The C1–C2 spin correlation in acrylonitrile from density matrices under an energy cap

Acrylonitrile, C₃H₃N, is the planar all-trans zigzag CH₂–CH(CN), numbered 1 to 2 in that order, with C3–N4 on C2. Its chain bonds lie in the yz plane at ±30° to +y, with the even atoms towards +z, and all its angles are 120° (180° at a triple bond), with the zigzag continued by the CN on C2. It has C1–C2 = 1.34, C2–C3 = 1.43, C3–N4 = 1.16 and C–H = 1.09 Å. Ĥ is the Coulomb Hamiltonian of 4 π electrons (24 more are frozen) in 4 orbitals: π₁² π₂² of Hartree–Fock (RHF) in cc-pVDZ, and the 2 virtual π combinations closest to the STO-3G space. Its rounded integrals define a finite-basis problem, not the continuum one. Energies are in mEh, with totals counted from E(RHF) = −169.780 Eh. The Fock levels are π₁ −516 (40% on C3), π₂ −393 (36% on C1), π₃ 186 (46% on C1) and π₄ 403 (42% on C3). Percentages are uncertified weights of orbitals on atoms and, below, of vectors in excitations i → a of the RHF determinant (only the largest are listed).

ψ is the lowest of 20 ¹A′ states (in Cs), and A is the C1–C2 spin correlation, the scalar product of the π spins on the two atoms. Operators are projected on these states. Atomic orbitals are the valence STO-3G functions, projected on the active orbitals and Löwdin-orthogonalized. Enclose ⟨A⟩ in ψ by semidefinite programs over the 86 elements of the one- and two-electron density matrices, given the electron number N, the spin S and an upper bound U on the energy. Bounds are rounded outwards. Widths are taken from the printed bounds; other table entries, intermediate steps and diagnostics use unrounded values.

On the ¹A′ states, verified factorizations give A₋ = −0.75 ≤ A ≤ A₊ = 0.25. Every state has ⟨O†O⟩ ≥ 0 for O ~ aa (D), a†a† (Q) and a†a (G), and ⟨O†O + OO†⟩ ≥ 0 for aaa (T1) and a†aa (T2). For O ~ a†a that keep its spin and spatial symmetry, the eigenstate ψ also obeys 6 Brillouin equations ⟨[Ĥ, O]⟩ = 0 (B) and, being the lowest, stability, ⟨[O†, [Ĥ, O]]⟩ ≥ 0 (St). So ⟨A⟩ lies between the extremes of A over all density matrices that pass these tests and have ⟨Ĥ⟩ ≤ U; no gap is needed. With U = −52.04, from full CI, verified dual solutions give these intervals, whose widths are in units of 0.132, the distance from RHF's −0.342 to the uncertified true −0.474:
conditions | largest block | seconds | energy ≥ | ⟨A⟩ | width
D and occupations ≤ 2 | 10 | 0.062 | −584 | [−0.75, 0.20] | 7.2
DQ | 10 | 0.062 | −74 | [−0.63, −0.35] | 2.1
DQG | 16 | 0.11 | −53.3 | [−0.503, −0.442] | 0.46
DQG + B | 16 | 0.11 | −53.3 | [−0.500, −0.444] | 0.42
DQG + T1 + T2 | 64 | 0.50 | −52.049 | [−0.4764, −0.4713] | 0.039
DQG + T1 + T2 + B | 64 | 0.50 | −52.049 | [−0.4762, −0.4715] | 0.036

B removes 8.2% of the DQG width. It cannot raise the energy bound, since the relaxed set is closed under orbital rotations. T1 and T2 take the distance from that bound to U from 1.26 to 0.009, for which a square-root law predicts a width of 0.061×√(0.009/1.26) ≈ 0.0052; it is 0.0051. Keeping occupations between 0 and 2, DQG + B gives [−0.505, −0.437] without D, [−0.501, −0.442] without Q and [−0.62, −0.35] without G.

On states of this N and S, with the squares O†O sorted by O's spin, the DQG certificates read, with rounded multipliers, A + 0.503 ⪰ 0.0123(U − Ĥ) + squares, whose mean in ψ includes 43% from triplet G, 39% from singlet G and 10% from singlet D; and −0.442 − A ⪰ 0.0128(U − Ĥ) + squares, whose mean in ψ includes 37% from singlet G, 26% from triplet G and 18% from singlet D. DQG's extreme one-electron density matrices (uncertified) differ most in:
element | at the minimum | in ψ | at the maximum
π₁–π₃ | 0.019 | 0.006 | −0.027
π₃ | 0.104 | 0.085 | 0.066
π₂ | 1.899 | 1.920 | 1.935
π₂–π₄ | 0.018 | 0.008 | −0.017
The minimum has |⟨[Ĥ, O]⟩| = 19 for the rotation of π₁ into π₃, and a violated doublet T2 condition, led by a†(π₂) a(π₃) a(π₁). The maximum has |⟨[Ĥ, O]⟩| = 21 for the rotation of π₁ into π₃, and a violated doublet T2 condition, led by a†(π₂) a(π₁) a(π₃).

Looser caps give these intervals, beside the extremes over genuine states under the same cap:
cap U | all ¹A′ states (uncertified) | DQG | DQG + B | DQG + B + St
none | – | [A₋, A₊] | [A₋, A₊] | [A₋, A₊]
0 (RHF) | [−0.65, −0.26] | [−0.65, −0.25] | [−0.64, −0.27] | [−0.64, −0.28]
−50.4 (CISD) | [−0.509, −0.438] | [−0.518, −0.425] | [−0.514, −0.429] | [−0.514, −0.429]
−52.04 (full CI) | [−0.4764, −0.4714] | [−0.503, −0.442] | [−0.500, −0.444] | [−0.500, −0.444]

The RHF value, −0.34213, is first excluded by DQ, and DQG + T1 + T2 + B proves that correlation in this space lowers ⟨A⟩ by 0.1293 to 0.1341. ⟨A⟩ is negative, as DQ is the first to prove. Since separable states of two orbitals cannot go below −1/4, these two are entangled.